Two coupled potential curves

(a) A particle on the line with two internal states has H = −d²/dx² + [[V₁, C], [C, V₂]] (ħ²/2m = 1), with V₁ = x² + 4x, V₂ = 9x² − x + 2 and C = x/2. Enclose its lowest energy E₀.
(b) As in (a), with V₂ = 9x² − x + 4.

Bounds are rounded outwards (lower ones down, upper ones up). Gaps and percentages come from the rounded numbers as printed.

(a) Each channel obeys −d²/dx² ≥ W′ − W² with a W of its own. So with Uᵢ = Vᵢ + Wᵢ′ − Wᵢ², H ≥ E if U₁ > E and (U₁ − E)(U₂ − E) ≥ C² everywhere.

Take W₁ = x + 2 and W₂ = 0, and E = −76/25. Then
  U₁ − E = 1/25
  U₂ − E = 9x² − x + 126/25
  (U₁ − E)(U₂ − E) − C² = 11x²/100 − x/25 + 126/625 = (11/100)(x − 2/11)² + 1361/6875
so E₀ ≥ −76/25 = −3.04.

Upper bound. Put exp(−a(x − bᵢ)²/2) in channel i, with overlap exp(−a(b₁ − b₂)²/4). For a = 1, b₁ = −2 and b₂ = −3/2, the channels' energies are 1/2 + 1/2 − 4 = −3 and 1/2 + 9/2 + 95/4 = 115/4, and their coupling is −7e^(−1/16)/8. So E₀ ≤ 103/8 − √((127/8)² + 49e^(−1/8)/64) < −3.02126.

So −3.04000 ≤ E₀ ≤ −3.02126, a gap of 1.9% of the height above the lower adiabatic curve's minimum (1.00). Numerically (uncertified) E₀ ≈ −3.021714. On the same scale the lower bound misses it by 1.8%, and the upper by 0.045%.

(b) Take W₁ = W₂ = x + 2, and E = −61/20. Then
  U₁ − E = 1/20
  U₂ − E = 8x² − 5x + 81/20
  (U₁ − E)(U₂ − E) − C² = 3x²/20 − x/4 + 81/400 = (3/20)(x − 5/6)² + 59/600
so E₀ ≥ −61/20 = −3.05.

Take W₁ = x + 2 and W₂ = 0, and E = −76/25. Then
  U₁ − E = 1/25
  U₂ − E = 9x² − x + 176/25
  (U₁ − E)(U₂ − E) − C² = 11x²/100 − x/25 + 176/625 = (11/100)(x − 2/11)² + 1911/6875
so E₀ ≥ −76/25 = −3.04.

For a = 1, b₁ = −2 and b₂ = −2, the channels' energies are 1/2 + 1/2 − 4 = −3 and 1/2 + 9/2 + 42 = 47, and their coupling is −1. So E₀ ≤ 22 − √(25² + 1) = 22 − √626 < −3.01999.

So −3.04000 ≤ E₀ ≤ −3.01999, a gap of 2.0% of the height above the lower adiabatic curve's minimum (1.00). Numerically (uncertified) E₀ ≈ −3.020657. On the same scale the lower bounds −3.05000 and −3.04000 miss it by 2.9% and 1.9%, and the upper by 0.067%.